Gap of a valence-bond solid of spins 5/2, 2 and 7/2

An infinite chain repeats the sites A, B, C, of spins 5/2, 2, 7/2. H = Σhᵢ has P(9/2) on AB, 3P(7/2) + P(9/2) + P(11/2) on BC and P(3) + P(4) + 2P(5) + P(6) on CA, where P(J) projects two neighbours on total spin J. Bound the bulk gap Δ.

All bounds are rounded outwards (lower ones down, upper ones up). The percentage width comes from the printed bounds, as does the percentage after “at least”, which is rounded down.

The ground state Ω has n = 1, 3, 4 spin-½ singlets on AB, BC, CA, which caps J at 7/2, 5/2, 2, and is unique by the AKLT argument. With x = Sᵢ·Sᵢ₊₁:
AB: J = 1/2, 3/2, 5/2, 7/2, 9/2 has x = −7, −11/2, −3, 1/2, 5, so h = (x + 7)(2x + 11)(x + 3)(2x − 1)/18144
BC: J = 3/2, 5/2, 7/2, 9/2, 11/2 has x = −9, −13/2, −3, 3/2, 7, so h = (x + 9)(2x + 13)(3x − 7)(14x − 93)/30240
CA: J = 1, 2, 3, 4, 5, 6 has x = −45/4, −37/4, −25/4, −9/4, 11/4, 35/4, so h = −(4x + 45)(4x + 37)(448x³ − 3824x² + 2868x − 45885)/77414400

Upper bounds. The single mode ΣuᵢSᵢᶻΩ is orthogonal to Ω. Sᵢᶻ raises a bond's total spin J by at most 1, so the bond costs K|uᵢ − uᵢ₊₁|², with K the product of the top J's probability, the mean squared matrix element and the first penalty. Correlations are ⟨SᵢᶻSⱼᶻ⟩ = (Sᵢ+1)(Sⱼ+1)/3 times −n/(n+2) for each bond between.
bond | J: probability | squared element | K | −n/(n+2)
AB | 1/2: 4/25, 3/2: 7/25, 5/2: 8/25, 7/2: 6/25 | 7/2 → 9/2: 25/54 | 1/9 | −1/3
BC | 3/2: 16/25, 5/2: 9/25 | 5/2 → 7/2: 25/21 | 9/7 | −3/5
CA | 1: 5/8, 2: 3/8 | 2 → 3: 16/9 | 2/3 | −2/3
For uᵢ = (−1)ⁱ a cell has energy 520/63 and squared norm 512/13, so Δ ≤ 845/4032. Multiplying uᵢ by 4, 2, −1 on A, B, C changes these to 79/7 and 3853/52, so Δ ≤ 0.153. Optimizing a plane wave that alters Ω's matrix-product tensors on 1, 2 sites (27, 136 parameters, 0.07 s) gives Δ ≤ 0.153, 0.119 at a phase per cell of π. On 1 site, waves with Sᶻ = 0, 1, 2 give 0.153, 0.153, 0.513.

On three sites the penalized spins of the two bonds overlap by 6j symbols. The lowest sectors of h₁ + h₂ with several states in which both bonds can be penalized:
sites | total spin | bond spins | overlaps | least nonzero level
ABC | 2 | 9/2 × 7/2,9/2 | [[√110/42,1/21]] | 882E³ − 4410E² + 6007E − 2475 = 0, E = 0.8906
ABC | 3 | 9/2 × 7/2,9/2,11/2 | [[2√22/21,10√11/231,√77/462]] | (E − 1)(1764E³ − 8820E² + 11255E − 4125) = 0, E = 0.6773
ABC | 4 | 9/2 × 7/2,9/2,11/2 | [[2√390/63,10√429/693,√165/198]] | (E − 1)(1764E³ − 8820E² + 10103E − 2717) = 0, E = 0.3934
ABC | 5 | 9/2 × 7/2,9/2,11/2 | [[√910/42,5√11/33,√110/66]] | (E − 1)(63E³ − 315E² + 326E − 39) = 0, E = 0.1374
BCA | 1 | 7/2 × 3 | [[2√21/21]] | 7E² − 28E + 17 = 0, E = (14 − √77)/7
BCA | 2 | 7/2,9/2 × 3,4 | [[√210/21,√66/21], [√231/42,√15/42]] | 2058E⁴ − 12348E³ + 20545E² − 11704E + 1485 = 0, E = 0.1753
BCA | 3 | 7/2,9/2,11/2 × 3,4,5 | [[√7/14,11√165/210,√110/35], [5√14/28,89√330/4620,4√55/385], [√2/6,√(3/770),1/√13860]] | 0.6674
BCA | 4 | 7/2,9/2,11/2 × 3,4,5,6 | [[−11√1155/630,47√33/770,31√42/315,2√2145/495], [17√42/252,183√30/1540,29√1155/3465,√78/198], [√2730/90,3√78/110,√3003/990,√30/990]] | 0.9670
CAB | 1 | 3 × 9/2 | [[√6/18]] | 54E² − 108E + 53 = 0, E = (18 − √6)/18
CAB | 2 | 3,4 × 9/2 | [[√231/42], [√15/42]] | (E − 1)(294E² − 588E + 253) = 0, E = (42 − √246)/42
CAB | 3 | 3,4,5 × 9/2 | [[√154/21], [√30/21], [√5/42]] | (E − 1)(882E³ − 3528E² + 4037E − 1023) = 0, E = 0.3523
CAB | 4 | 3,4,5,6 × 9/2 | [[√2002/63], [√1430/77], [√455/126], [√22/198]] | (E − 1)²(7938E³ − 31752E² + 33312E − 3575) = 0, E = 0.1208
Over all sectors, listed or not, the nonzero levels are at least 0.1373 on ABC; 0.1753 on BCA; 0.1208 on CAB. As H² ≥ Σ(hᵢ + hᵢ₊₁)² − Σhᵢ², and h² is at most its largest weight times h, H² ≥ γH holds with γ, set by BC, equal to 0.1373 + 0.1753 − 3, which is not positive.

Lower bounds. Let εₘ be the least nonzero level of m consecutive terms with open ends. Terms more than 1 apart commute, so their products are ≥ 0, and ‖h‖ ≤ 3. Squaring the block and adding its translates, as Knabe did, then gives Δ ≥ (mεₘ − 3)/(m − 1), which no length below makes positive. More flexibly, a semidefinite program makes Σᵢⱼhᵢhⱼ/(m − |i − j|) − γΣhᵢ/m + Y⊗1 − 1⊗Y ≥ 0 on the block, where Y acts on the excited states of m − 1 terms, within each total spin. Over all translates Y cancels and only distant products are missing, so H² ≥ γH and Δ ≥ γ.
m | largest matrix | εₘ ≥ | its total spin and sites | unknowns in Y | γ | seconds
2 | 5 | 0.1208 | 4, CAB | 8 | fails (≈ −0.94) | 0.08
3 | 27 | 0.1265 | 3/2, CABC | 166 | fails (≈ −0.061) | 0.5
4 | 140 | 0.1180 | 9/2, ABCAB | 4401 | 0.0868 | 31

What mattered at m = 4. Each version of that inequality is limited by a worst block state (uncertified), whose products at distance 0, 1, … add up to about the best γ, in units of its energy. With Y = 0 it has 16, 53, 25, 6% of its energy on successive terms, whereas Y forces equal shares, on average over where the block starts.
version | % of its energy in the leading parts of h | products by distance | γ
Y = 0 | CA(3): 44, AB(9/2): 25, BC(7/2): 18, CA(4): 9, the rest: 4 | 1.353, −1.696, 0.156, 0.003 | none
no products beyond distance 1 | AB(9/2): 32, CA(3): 32, BC(7/2): 18, CA(4): 9, the rest: 9 | 1.363, −1.626 | none
full | CA(3): 41, AB(9/2): 34, BC(7/2): 15, CA(4): 5, the rest: 5 | 1.2965, −1.3902, 0.1708, 0.0097 | 0.0868

So 0.0868 ≤ Δ ≤ 0.119, a width of 27% of the upper bound. The bound from the best explicit u above is too high by at least 28%.